Bound states of a network with five attractive vertices and two leads

The wires are AB, BD, HI of length 1; AC, AD, BE, CF, FG of length 2; DJ, FH, IJ of length 3. Half-infinite leads start at B and I. A continuous ψ has the energy ∫ψ′² + Σαψ(vertex)², with α = −3 at J; α = −2 at A, C, D and E; α = 0 at F and G; α = 2 at B, H and I. Count the levels λ = −κ² below the continuum, and bound them.

Bounds on λ and κ are rounded outwards (lower ones down, upper ones up), and for the supersolution κ coth κℓ is rounded down and κ/sinh κℓ up. Percentages and factors come from the printed bounds, and are rounded up.

For given vertex values, named after the vertices, the least energy is approached with ψ linear on the wires and nearly constant on the leads:

9B²/2 − C² − D²/6 − 3E²/2 + 4F²/3 + G²/2 + 10H²/3 + 10I²/3 − 7J²/3 − 2AB − AC − AD − 2BD − BE − CF − 2DJ/3 − FG − 2FH/3 − 2HI − 2IJ/3
= −(3/2)(E + B/3)² + (1/2)(G − F)² + (14/3)(B − 3A/14 − 3D/14)² − (3/14)(A + 7C/3 + 10D/3)² + (1/6)(C + 10D − 3F)² − (44/3)(D − 15F/44 + J/44)² + (137/132)(F − 44H/137 − 15J/137)² + (442/137)(H − 137I/442 − 5J/442)² + (4009/1326)(I − 457J/4009)² − (9533/4009)J².

With four negative squares, there are exactly four negative levels.

Cutting every wire at its midpoint lowers all levels, and forcing ψ = 0 at a vertex's neighbours raises the lowest. Either way, each attractive vertex is left at the centre of a star, whose κ solves one equation.

vertex | cut star | pinned star
A | κ[tanh(κ/2) + 2 tanh(κ)] = 2, κ ≤ 1.005 | unbound: Σ1/ℓ = 2 ≥ 2
C | κ[2 tanh(κ)] = 2, κ ≤ 1.2 | κ[2 coth(2κ)] = 2, κ ≥ 0.957
D | κ[tanh(κ/2) + tanh(κ) + tanh(3κ/2)] = 2, κ ≤ 0.96 | κ[coth(κ) + coth(2κ) + coth(3κ)] = 2, κ ≥ 0.293
E | κ[tanh(κ)] = 2, κ ≤ 2.066 | κ[coth(2κ)] = 2, κ ≥ 1.99
J | κ[2 tanh(3κ/2)] = 3, κ ≤ 1.531 | κ[2 coth(3κ)] = 3, κ ≥ 1.49

So −4.27 ≤ λ₁ ≤ −3.96.

For given vertex values, the least energy plus κ²∫ψ² is a quadratic form. Its matrix Q has the diagonal α + κ×(leads) + Σκ coth κℓ and the off-diagonals −κ/sinh κℓ. At κ = 2, (κ coth κℓ, κ/sinh κℓ) is (2.074, 0.552) for ℓ = 1; (2.001, 0.074) for ℓ = 2; (2.000, 0.010) for ℓ = 3. Rounded down and applied to (1, 1, 1, 1, 100, 1, 1, 1, 1, 1), Q gives

A: 4.076×1 − 0.552×1 − 0.074×(1 + 1) = 3.376
B: 10.149×1 − 0.552×(1 + 1) − 0.074×100 = 1.645
C: 2.002×1 − 0.074×(1 + 1) = 1.854
D: 4.075×1 − 0.074×1 − 0.552×1 − 0.010×1 = 3.439
E: 0.001×100 − 0.074×1 = 0.026
F: 6.002×1 − 0.074×(1 + 1) − 0.010×1 = 5.844
G: 2.001×1 − 0.074×1 = 1.927
H: 6.074×1 − 0.010×1 − 0.552×1 = 5.512
I: 8.074×1 − 0.552×1 − 0.010×1 = 7.512
J: 1.000×1 − 0.010×(1 + 1) = 0.98

Such a positive vector with no negative row (a supersolution) makes Q positive semidefinite, so λ₁ ≥ −4. In general Q has one negative pivot for each level below −κ². Take the pivots from A to J.

At κ = 2 they are 4.08, 10.1, 2.00, 4.04, 0.00081, 6.00, 2.00, 6.07, 8.02, 1.00, and at 1.999 the negative one is E's −0.00019, so −4.0000 ≤ λ₁ ≤ −3.9960.
At κ = 1.5 they are 2.67, 8.14, 1.01, 2.59, −0.495, 4.49, 1.50, 5.16, 6.56, 0.00014, and at 1.499 the negative ones are E's −0.50 and J's −0.0019, so −2.2500 ≤ λ₂ ≤ −2.2470.
At κ = 1.008 they are 1.41, 6.18, 0.031, 0.950, −0.974, 0.209, 0.686, 4.26, 5.17, −1.02, and at 1.007 the negative ones are E's −0.98, F's −0.053 and J's −0.94, so −1.0161 ≤ λ₃ ≤ −1.0140.
At κ = 0.634 they are 0.617, 4.22, −0.839, −0.010, −0.081, 70.0, 0.741, 3.79, 4.20, 0.083, and at 0.633 the negative ones are C's −0.84, D's −0.014, E's −0.41 and J's −0.19, so −0.4020 ≤ λ₄ ≤ −0.4006.

Against those upper bounds, κ² of the deepest cut stars overstates the binding energies by at most 6.9%, 4.4%, 43% and a factor of 2.6, and the supersolution, with κ set just above the numerical ground state's, overstates the first by at most 0.11%.